Pairing of 10 active neutrons in the orbits above ⁴⁰Ca: quasi-spin bounds

Above a frozen core, the model keeps five levels (f7/2, p3/2, p1/2, f5/2, g9/2) at ε = 0, 2.1, 4, 6.5, 8.5 MeV, with room for Ω = 4, 2, 1, 3, 5 time-reversed pairs. All 10 neutrons are paired (seniority 0). With p_j pairs in level j, and S₊ = Σ S_j₊ creating a pair in any state,
H = 4.2 p₂ + 8 p₃ + 13 p₄ + 17 p₅ − G S₊S₋, G = 0.6 MeV.
Bound the lowest energy E in this sector.

Bounds are rounded outwards (lower ones down, upper ones up), and the terms that go into them to the safe side. Gaps come from the printed numbers, unless stated otherwise.

The levels are quasi-spins 2, 1, 1/2, 3/2, 5/2, with S_j₊S_j₋ = p_j(Ω_j − p_j + 1). The Fermi sea p = (4, 1, 0, 0, 0) gives E ≤ 4.2 − 0.6·(4·1 + 1·2) = 0.6. The total quasi-spin is ≤ 15/2, so its Casimir gives S₊S₋ ≤ 5·11 = 55 and E ≥ 4.2 − 0.6·55 = −28.8. The state φ that attains 55 fills each level to 1/3, and has energy (1/3)·140.4 − 33 ≤ 13.80.

Pair vibrations (RPA). Close the lowest two levels, with six pairs and energy 8.4. Let b = S_j₋/√Ω_j above and S_j₊/√Ω_j below. Then b†b is at most the number of excitations and [b, b†] ≤ 1, so Bogoliubov's sum of squares for true bosons, if stable, still bounds H from below. Give the bosons the coupling 0.32, and bound the other 0.28 of G by the Casimir. The modes solve
4/z + 2/(z − 4.2) + 1/(8 − z) + 3/(13 − z) + 5/(17 − z) = 1/0.32.
At z = 6.112 the left side is at most 0.65446 + 1.04603 + 0.52967 + 0.43555 + 0.45923 < 1/0.32, so this chemical potential is stable, and the roots below that are ≤ 1.295 and 6.112. Their shifts from the closed levels give the zero-point energy, and the missing pair counts at the chemical potential, so E ≥ 8.4 − 6.112 − (1.295 − 0) − (6.112 − 4.2) − 0.28·55 ≥ −16.32.

Cauchy–Schwarz. With weights w = 0.36, 0.21, 0.09, 0.15, 0.19 of sum 1, S₊S₋ ≤ Σ S_j₊S_j₋/w_j, so H ≥ Σ f_j(p_j) with convex f_j:
f₁ = −(0.6/0.36) p(5 − p), increments −6.67, −3.33, 0, 3.33
f₂ = 4.2 p − (0.6/0.21) p(3 − p), increments −1.51, 4.20
f₃ = 8 p − (0.6/0.09) p(2 − p), increments 1.33
f₄ = 13 p − (0.6/0.15) p(4 − p), increments 1.00, 9.00, 17.00
f₅ = 17 p − (0.6/0.19) p(6 − p), increments 1.21, 7.53, 13.84, 20.16, 26.47
The 5 smallest increments end at 1.00 (next: 1.21) and give p = (3, 1, 0, 1, 0), so E ≥ −10 − 1.515 + 0 + 1 + 0 ≥ −10.52.

Two-level pieces. Write H as a sum of four pieces, each with one step of the spectrum and a share of G, so that E is at least the sum of their minima. With q pairs above level k, a piece is tridiagonal in q, for two quasi-spins that Perron–Frobenius makes maximal.
k | piece | quasi-spins | q | lowest ≥
1 | 4.2 q − 0.186 S₊S₋ | 2, 11/2 | 1 to 5 | 0.222
2 | 3.8 q − 0.186 S₊S₋ | 3, 9/2 | 0 to 5 | −3.449
3 | 5 q − 0.204 S₊S₋ | 7/2, 4 | 0 to 5 | −4.521
4 | 4 q − 0.024 S₊S₋ | 5, 5/2 | 0 to 5 | −0.742
Piece 1 has diagonal (1.41, 3.564, 6.462, 10.104, 14.49) and off-diagonal −0.186·(√80, √162, √192, √140). Shifted by −0.222, its pivots are 1.19, 1.01, 0.704, 0.441, 3.3 > 0.
Piece 2 has diagonal (−1.86, −0.106, 2.392, 5.634, 9.62, 14.35) and off-diagonal −0.186·(√90, √192, √252, √240, √150). Shifted by 3.449, its pivots are 1.59, 1.38, 1.04, 0.699, 1.19, 13 > 0.
Piece 3 has diagonal (−3.06, 0.104, 4.084, 8.88, 14.492, 20.92) and off-diagonal −0.204·(√120, √224, √270, √240, √140). Shifted by 4.521, its pivots are 1.46, 1.21, 0.881, 0.643, 3.49, 24 > 0.
Summing all four, E ≥ −8.49.

Barta. No off-diagonal element of H is positive, so E is at least the least local energy Hψ/ψ of any ψ > 0. With the amplitude Π x_j^p_j on each placement of the 5 pairs, Hψ/ψ = Σ 2ε_j p_j − G[5 + (Σ p_j/x_j)(Σ (Ω_j − p_j) x_j)]. For x = 1, 0.488, 0.335, 0.25, 0.202, the five lowest of the 71 fillings p and the highest are
(0, 2, 1, 2, 0): 42.4 − 0.6·(5 + 15.084·5.26) ≥ −8.21
(0, 0, 1, 3, 1): 64 − 0.6·(5 + 19.936·5.784) ≥ −8.19
(4, 1, 0, 0, 0): 4.2 − 0.6·(5 + 6.05·2.583) ≥ −8.18
(0, 0, 1, 2, 2): 68 − 0.6·(5 + 20.887·5.832) ≥ −8.09
(0, 0, 1, 0, 4): 76 − 0.6·(5 + 22.7871·5.928) ≥ −8.05
(2, 0, 0, 0, 3): 51 − 0.6·(5 + 16.852·4.465) ≥ 2.85
So E ≥ −8.21.

The projected BCS state (S₁₊ + 0.54 S₂₊ + 0.29 S₃₊ + 0.17 S₄₊ + 0.13 S₅₊)⁵|0⟩/5! has a squared norm of about 2.13, the t⁵ coefficient of (1 + t)⁴ (1 + 0.2916 t)² (1 + 0.0841 t) (1 + 0.0289 t)³ (1 + 0.0169 t)⁵. It has ⟨p⟩ ≈ 3.27, 1.05, 0.209, 0.236, 0.234 and, from unrounded values, Σ 2ε_j⟨p_j⟩ ≤ 13.1333 and ⟨S₊S₋⟩ ≥ 29.8138, so E ≤ 13.1333 − 0.6·29.8138 ≤ −4.754. Barta's least and greatest local energies Hψ/ψ for a converged ψ > 0 (71 components, 20 ms) give −4.845 ≤ E ≤ −4.844, with ⟨p⟩ ≈ 3.30, 1.04, 0.203, 0.234, 0.223. That upper bound is a gain of 5.444 MeV on the sea, of which this projected state misses 1.7%.

The column G = 0.6 gives the gap from each lower bound above to −4.844, as a share of that gain. The other two use their own gains, and retuned, unrounded bounds.
method | G = 0.15 | G = 0.6 | G = 2.4 | time
Casimir | 3997% | 440% | 47% | <1 ms
bosons | 50% | 211% | 31% | 0.1 s
Cauchy–Schwarz | 524% | 104% | 48% | 50 ms
two-level pieces | 569% | 67% | 2.0% | 60 ms
Barta | 299% | 62% | 2.2% | 40 ms